Energy bounds for the spin-1 Heisenberg chain with bonds from the substitution A → AAB, B → ABB

An infinite chain has spins Sₙ of length 1 (ħ = 1). A bond of type A adds 0.75 Sₙ·Sₙ₊₁ to H, and one of type B adds Sₙ·Sₙ₊₁. The letters are those of the infinite word that A → AAB, B → ABB generates. Bound the ground-state energy per site, e.

Bounds are rounded outwards (lower ones down, upper ones up). Gaps come from the printed bounds.

The word begins AABAABABBAABAABABBAABABB. The letter counts transform by [[2, 1], [1, 2]], with leading eigenvalue 3, so A and B have frequencies 1/2 and 1/2. Counting longer words in the substituted ones gives theirs likewise. Share each term equally among the windows of three spins that hold it. H is the sum of the windows' operators, so e is at least the mean of their lowest levels.

bonds | frequency | operator | lowest level
AA | 1/6 | 0.375 S₁·S₂ + 0.375 S₂·S₃ | −1.125
AB | 1/3 | 0.375 S₁·S₂ + 0.5 S₂·S₃ | −1.32001
BA | 1/3 | 0.5 S₁·S₂ + 0.375 S₂·S₃ | −1.32001
BB | 1/6 | 0.5 S₁·S₂ + 0.5 S₂·S₃ | −1.5

So e ≥ −1.3176.

On five spins equal shares give −1.2798. Shares may depend on the word, if they still add up along the chain. These optimized and rounded ones do better:

bonds | frequency | operator | lowest level
AABA | 1/6 | 0 | 0
ABAA | 1/18 | 0.45 S₁·S₂ + S₂·S₃ + 0.75 S₃·S₄ + 0.3 S₄·S₅ | −3.5991
ABAB | 1/9 | 0.45 S₁·S₂ + 0.95 S₂·S₃ + 0.65 S₃·S₄ + 0.35 S₄·S₅ | −3.4583
ABBA | 1/6 | 0.05 S₁·S₂ + 0.1 S₂·S₃ + 0.1 S₃·S₄ + 0.05 S₄·S₅ | −0.4310
BAAB | 1/6 | 0 | 0
BABB | 1/6 | 0.05 S₁·S₂ + 0.05 S₂·S₃ + 0.05 S₃·S₄ + 0.05 S₄·S₅ | −0.2915
BBAA | 1/9 | 0.5 S₁·S₂ + 0.85 S₂·S₃ + 0.7 S₃·S₄ + 0.3 S₄·S₅ | −3.3807
BBAB | 1/18 | 0.5 S₁·S₂ + 0.8 S₂·S₃ + 0.6 S₃·S₄ + 0.35 S₄·S₅ | −3.2388

So e ≥ −1.2602.

From above, cut the chain into blocks in symmetrized ground states, so that cut bonds average to zero. For example, open blocks have ground energies −1.500 for A, −2.000 for B, −3.928 for AAB, −3.792 for ABA, −4.213 for ABB and −4.382 for BAB. Optimized cuts give e ≤ −0.876 for blocks of up to 2 spins, −1.027 for 4, −1.106 for 6, −1.119 for 8 and −1.141 for 10. With up to six, the main blocks are ABABB (33% of the spins), BBAAB (33%) and ABAAB (17%). After 6 substitutions A and B become blocks of 729 and 729 spins that tile the chain with the frequencies of A and B. On them, matrix-product states of bond dimension 16 have energies of at most −894.59 and −894.94, so the mean energy over the mean length gives e ≤ −1.227.

In the optimized lower bounds below, each window may pass to the next any operator on their common spins, which can beat the shares printed above. A gap is the distance to −1.227, as a fraction of |e| ≈ 1.227.

spins | words | equal shares | gap | optimized | gap | time
3 | 4 | −1.3176 | 7.4% | −1.3176 | 7.4% | 0.2 s
4 | 6 | −1.359 | 11% | −1.316 | 7.3% | 0.6 s
5 | 8 | −1.2798 | 4.3% | −1.260 | 2.7% | 1 s
6 | 10 | −1.294 | 5.5% | −1.260 | 2.7% | 5 s

Hence −1.260 ≤ e ≤ −1.227. The lower bound comes from the optimized windows of five spins in this table, by a separate certificate that is not printed.